The saturation field of a spin-½ Heisenberg strip with four sites, three squares and one pendant spin per cell

Each cell n ∈ ℤ has spins aₙ, bₙ, cₙ and dₙ of length ½ (ħ = 1), and

H = H₀ − h Sᶻ_total, with H₀ = Σₙ [−1.5 (aₙ·bₙ + cₙ·cₙ₊₁ + dₙ·dₙ₊₁) + aₙ·cₙ + dₙ·aₙ₊₁ + cₙ·dₙ].

Bracket h_sat, the least h at which the polarized state is a ground state.

Upper bounds are rounded up.

The polarized state has ⟨H₀⟩ = −3 × 1.5 × 1/4 + 3 × 1/4 = −0.375 per cell. A magnon (one spin lowered by a step) of momentum k costs an eigenvalue of h + T, where the Hermitian matrix T has

T_aa = −0.25, T_bb = 0.75, T_cc = 0.5 − 1.5 cos k, T_dd = 0.5 − 1.5 cos k, T_ab = −0.75, T_ac = 0.5, T_ad = 0.5 e^(−ik), T_bc = 0, T_bd = 0, T_cd = 0.5.

With u = cos k, det(h + T) = h⁴ − 3uh³ + 1.5h³ + 2.25u²h² − 3uh² − 0.75h² + 1.125u²h + 2.5uh − 1.375h − 1.6875u² + 1.875u − 0.1875. This is h(h − 1.5)(h² − 1.5) at k = 0 and (h + 1)(h + 2.5)(h² + h − 1.5) at k = π. Over all k, the largest root in h occurs at k = 0. Below it a magnon lowers the energy, so h_sat ≥ h₁ = 1.5, where det(h + T) = 5.0625(u − 1)(u − 11/9).

For each spin let ν = ½ − Sᶻ and β = S⁺. Then, summing the quadratic form over sites, H = const + β†(h + T)β + V, with

V = Σₙ [−1.5 [ν(aₙ)ν(bₙ) + ν(cₙ)ν(cₙ₊₁) + ν(dₙ)ν(dₙ₊₁)] + ν(aₙ)ν(cₙ) + ν(dₙ)ν(aₙ₊₁) + ν(cₙ)ν(dₙ)].

Magnons attract through ν(aₙ)ν(bₙ), ν(cₙ)ν(cₙ₊₁) and ν(dₙ)ν(dₙ₊₁), so h₁ might not suffice.

From above, H is the sum of the translates of

K = −(3/2) (a₂·b₂ + c₁·c₂ + d₁·d₂) + a₂·c₂ + d₁·a₂ + (1/2) (c₁·d₁ + c₂·d₂) − h[aᶻ₂ + bᶻ₂ + (1/2) (cᶻ₁ + cᶻ₂ + dᶻ₁ + dᶻ₂)],

whose polarized state lies below all its states with 1, 2, 3 and 4 magnons beyond h ≈ 1.562, 1.394, 0.968 and 0.634 respectively (no larger number needs more than the highest of these), so h_sat ≤ 1.562. Adding to K the best terms that cancel between translates gives 1.50001.

So 1.5 ≤ h_sat ≤ 1.50001, which is within 0.00001 of h₁. The upper bound comes from K with the best terms added, by a separate certificate that is not printed.

With coupling g on aₙ·bₙ + cₙ·cₙ₊₁ + dₙ·dₙ₊₁, the cluster b₁…a₃ confirms each h₁ as h_sat to 0.00001:

g | h₁ | reached at
−0.375 | 1.5853 | k ≈ 0.335π
−0.75 | 1.5010 | k ≈ 0.072π
−2.25 | 1.5 | k = 0
−3 | 1.5 | k = 0
−4.5 | 1.5 | k = 0